Thermal correlation of the spin-½ XXZ model on the dual bow-tie lattice with two types of bond at T = 12

The infinite dual bow-tie lattice has sites A, B and C in each cell (x,y). With a bare letter meaning cell 0, the bonds of type 1 are the translates of A–B, A–C(0,−1) and B–C; those of type 2 are the translates of A–B(1,0) and B–C(−1,0). Each site has Pauli matrices X, Y, Z, and H is the sum of −XᵢXⱼ − YᵢYⱼ + 2 ZᵢZⱼ over bonds of type 1 and −(1/4) XᵢXⱼ − (1/4) YᵢYⱼ + (1/2) ZᵢZⱼ over bonds of type 2. Bound ⟨Z₁Z₂⟩, where spin 1 is on A and spin 2 is on B, in any equilibrium state at temperature T = 12 that has all of H's symmetries.

Bounds are rounded outwards (lower ones down, upper ones up), unless marked "about". Gaps come from the printed numbers.

In equilibrium no local operator a can lower the free energy, which gives the energy–entropy balance ⟨a†[H,a]⟩/T ≥ ⟨a†a⟩ ln(⟨a†a⟩/⟨aa†⟩). The right side is convex, and so at least its tangent (1 + t)⟨a†a⟩ − c⟨aa†⟩ whenever c ≥ eᵗ.

Number the nearby sites 3 = C(0,−1), 4 = B(1,0), 5 = C, 6 = A(−1,0), 7 = C(−1,0). Then [H, X₁] = 2iZ₁Y₂ + 4iY₁Z₂ + 2iZ₁Y₃ + 4iY₁Z₃ + (1/2)iZ₁Y₄ + iY₁Z₄ and [H, Z₁] = 2iY₁X₂ − 2iX₁Y₂ + 2iY₁X₃ − 2iX₁Y₃ + (1/2)iY₁X₄ − (1/2)iX₁Y₄, and so on. Symmetry, with complex conjugation, reduces the averages needed below to m₁ = ⟨Z₁Z₂⟩, m₂ = ⟨X₁X₂⟩, m₃ = ⟨X₁X₄⟩, m₄ = ⟨Z₁Z₄⟩, m₅ = ⟨X₁X₃⟩, m₆ = ⟨Z₁Z₃⟩, m₇ = ⟨Z₂Z₃⟩, m₈ = ⟨Z₂Z₄⟩, m₉ = ⟨Z₁Z₅⟩, m₁₀ = ⟨Z₁Z₆⟩ and m₁₁ = ⟨Z₁Z₇⟩. Each inequality is scaled to whole numbers.

For a lower bound:
a = X₁ + iY₁Z₂ has ⟨a†a⟩ = 2 − 2m₁, ⟨aa†⟩ = 2 + 2m₁ and ⟨a†[H,a]⟩ = 8 − 8m₁ + 12m₂ + 3m₃ − 2m₄ + 4m₅ − 8m₆ + 8m₇ + 2m₈, and with t = 1, c = 11/4 gives 26 + 106m₁ + 12m₂ + 3m₃ − 2m₄ + 4m₅ − 8m₆ + 8m₇ + 2m₈ ≥ 0.
As no m exceeds 1 in size, m₁ ≥ −65/106, about −0.613.

For an upper bound:
a = X₂ − iZ₁Y₂ has ⟨a†a⟩ = 2 + 2m₁, ⟨aa†⟩ = 2 − 2m₁ and ⟨a†[H,a]⟩ = −8 − 16m₁ + 4m₂ + 3m₃ − 4m₄ + 4m₅ − 8m₉ − 2m₁₀ − 2m₁₁, and with t = 1/4, c = 9/7 gives −50 − 538m₁ + 28m₂ + 21m₃ − 28m₄ + 28m₅ − 56m₉ − 14m₁₀ − 14m₁₁ ≥ 0.
a = X₂ − X₁ + iY₁Z₂ − iZ₁Y₂ has ⟨a†a⟩ = 4 + 4m₁, ⟨aa†⟩ = 4 − 4m₁ − 8m₂ and ⟨a†[H,a]⟩ = −8 − 16m₁ + 8m₂ + 6m₃ − 6m₄ + 8m₅ − 8m₆ − 8m₇ − 2m₈ − 8m₉ − 2m₁₀ − 2m₁₁, and with t = 1/2, c = 5/3 gives −84m₁ − 76m₂ + 3m₃ − 3m₄ + 4m₅ − 4m₆ − 4m₇ − m₈ − 4m₉ − m₁₀ − m₁₁ ≥ 0.
The positive operator (1 − Z₂Z₅)(1 + Z₁Z₅) gives 1 − 2m₁ + m₉ ≥ 0.
Added with weights 3, 1, 144, these make −6 − 1986m₁ + 8m₂ + 66m₃ − 87m₄ + 88m₅ − 4m₆ − 4m₇ − m₈ − 28m₉ − 43m₁₀ − 43m₁₁ ≥ 0. As no m exceeds 1 in size, m₁ ≤ 61/331, about 0.184.

Imposing this for every a on k connected sites, at 12 equally spaced t up to ±0.6875, with stationarity and positive density matrices on k + 1 sites, is a semidefinite program. Gaps are relative to the size of a 14-site cluster's uncertified −0.17.
k | shapes of k sites | unknown averages | m₁ ≥ | m₁ ≤ | gap | time
1 | 2 | 6 | −1.000 | 0.503 | 884% | 0.2 s
2 | 3 | 18 | −0.299 | −0.069 | 135% | 0.3 s
3 | 7 | 214 | −0.223 | −0.123 | 59% | 8 s

At k = 3, the range is [−1.000, 1.000] without the balance inequalities, [−0.605, −0.120] with only the negative t, [−0.224, −0.107] with only the positive t, and [−0.230, −0.122] with four t up to ±0.5625. Leaving out stationarity changes neither end by as much as 0.001. At other temperatures, with the t spaced to suit, it is [−0.045, −0.039] at T = 48, [−0.096, −0.074] at T = 24, [−0.539, −0.146] at T = 6 and [−0.895, −0.097] at T = 3.